Bose–Bose mixture on the sodalite net at filling 1/4 + 1/4

Each site of the infinite sodalite net (the corners and edges of space-filling truncated octahedra) holds any number of bosons a and b, with n = n_a + n_b. A site has 4 neighbours.
H = −Σ_⟨ij⟩ K_ij + Σ u_i, with K_ij = a_i†a_j + b_i†b_j + h.c. and u = 8n_a(n_a − 1) + 16n_b(n_b − 1) + 32n_a n_b.
Bound e, the lowest energy per site at mean density ⟨n_a⟩ = 1/4 and ⟨n_b⟩ = 1/4.

Bounds and percentage ranges are rounded outwards (lower ends down, upper ends up). Gaps and other percentages come from the printed numbers.

Anderson's bound writes H as a sum of overlapping cluster Hamiltonians h, each at least its lowest level. Single bonds need no chemical potential here. Each h conserves N = Σ n, so small N can be diagonalized (levels at or near the minimum are rounded down, to certified floors). For the tail of large N, h is bounded by a sum of one-site floors, since ±K_ij ≤ n_i + n_j, and minimizing over the composition gives u ≥ 8n² − 8n_a − 16n_b. Of the coefficients of n_a and n_b, the lower is used for n.
A bond has h = −K₁₂ + ¼(u₁ + u₂). On |a, b⟩, |ab, 0⟩ (symmetrized) it is [0, −2; −2, 8]. For N = 0…4 the lowest levels, with their (N_a, N_b), are 0, −1.0001 (1, 0), −0.828 (2, 0), 1.708 (3, 0), 5.943 (4, 0). For whole n the floor is 2n² − 5n ≥ 5n − 12 on each end, so h ≥ 5N − 24, which is at least 1 from N = 5 on. So e ≥ 2 × (−1.0001) ≥ −2.001.

For the star of bonds around a site, let h be 0.53u + 0.43n_a + 0.56n_b at the centre, plus the mean of 0.47u + 0.65n_a + 0.31n_b − 2K over its 4 neighbours. For N = 0…6 the lowest levels, with their (N_a, N_b), are 0, −0.713 (1, 0), −0.9434 (2, 0), −0.9438 (3, 0), −0.718 (4, 0), −0.113 (5, 0), 1.31 (6, 0), and none is below 3.076 from there to N = 12. For whole n the floor is 4.24n² − 9.92n ≥ 3n − 8.88 on the centre and 0.94n² − 2.3025n ≥ 3n − 7.4475 on each of 4 tips, so h ≥ 3N − 38.67, which is at least 0.33 from N = 13 on. The stars add up to H with u replaced by u + 1.08n_a + 0.87n_b, so e ≥ −0.4875 − 0.9438 ≥ −1.432.

Trial states bound e from above. The best Gutzwiller product of one-site states that was found without phase separation has probabilities P(0), P(1), … ≈ 0.507, 0.486, 0.007, <0.001, … with |⟨a⟩| = 0.41 and |⟨b⟩| = 0.40. From its unrounded amplitudes, on-site energy 0.159 and hopping −1.32 give e ≤ −1.161. Products of clusters of 2 sites, holding 1/4 of the bonds, give −1.180. Those of 4 sites, holding 1/2 of the bonds, give −1.203. Separating the species, each at density 1/2, in a cluster product, gives 1/2 × (−1.2929) + 1/2 × (−1.1731), or e ≤ −1.233.

In the table, a cluster's bonds first have equal weights within a class, each with its share of its ends. Then each u, n_a, n_b and bond gets its own weight. The chemical potential is optimized for every entry. Sectors up to the listed N are certified one by one, on symmetric states, which hold the lowest level by Perron–Frobenius. Gaps from the reweighted bounds to −1.233 are relative to T = 1.41, the size of the hopping energy in the phase-separated state.
clusters | sites | N ≤ | states in the largest sector | e ≥ (equal) | e ≥ (reweighted) | gap | seconds
bonds | 2 | 18 | 50 | −2.001 | −2.001 | 54% | 0.5
pairs of adjacent bonds | 3 | 8 | 117 | −1.595 | −1.579 | 25% | 0.3
4-rings | 4 | 10 | 428 | −1.564 | −1.564 | 23% | 0.5
stars | 5 | 13 | 3836 | −1.437 | −1.430 | 14% | 5

Once averaged over the lattice's symmetries, a state has the same ⟨n⟩, ⟨u⟩ and ⟨K⟩ throughout each class, and reweighting exploits that. The optimum of the equally weighted stars has these uncertified averages:
part | averages | its best share of the class's u or K
α: 1 site of degree 4 | ⟨n⟩ = 0.52, ⟨u⟩ = 0.182 | 0.53
β: 4 sites of degree 1 | ⟨n⟩ = 0.48, ⟨u⟩ = 0.152 | 0.47
4 bonds α–β | ⟨K⟩ = 0.80 | 1.00
After reweighting, ⟨u⟩ = 0.164 on sites and ⟨K⟩ = 0.80 on bonds. Leaving the weights of n or of u unoptimized gives −1.437 or −1.430. With all weights free, also making equivalent sites agree on every P(n) up to n = 4 adds nothing visible. At the reweighted optimum (−1.430) the 5-site cluster has N = 2 and 3 with weights 0.50 and 0.50. Thus −1.430 ≤ e ≤ −1.233, and the Gutzwiller bound is too high by 5.1% to 20% of T.

With the hopping scaled by s, using reweighted 4-rings:
s | e ≥ | Gutzwiller e ≤
1/4 | −0.365 | −0.259
1/2 | −0.749 | −0.540
3/4 | −1.150 | −0.840
5/4 | −1.989 | −1.500
3/2 | −2.423 | −1.856
2 | −3.314 | −2.612
As e is concave in s, the true hopping energy at s = 1 is at least (−3.314 + 1.233)/1 = −2.081 and at most (−1.233 + 0.365)/0.75 < −1.157.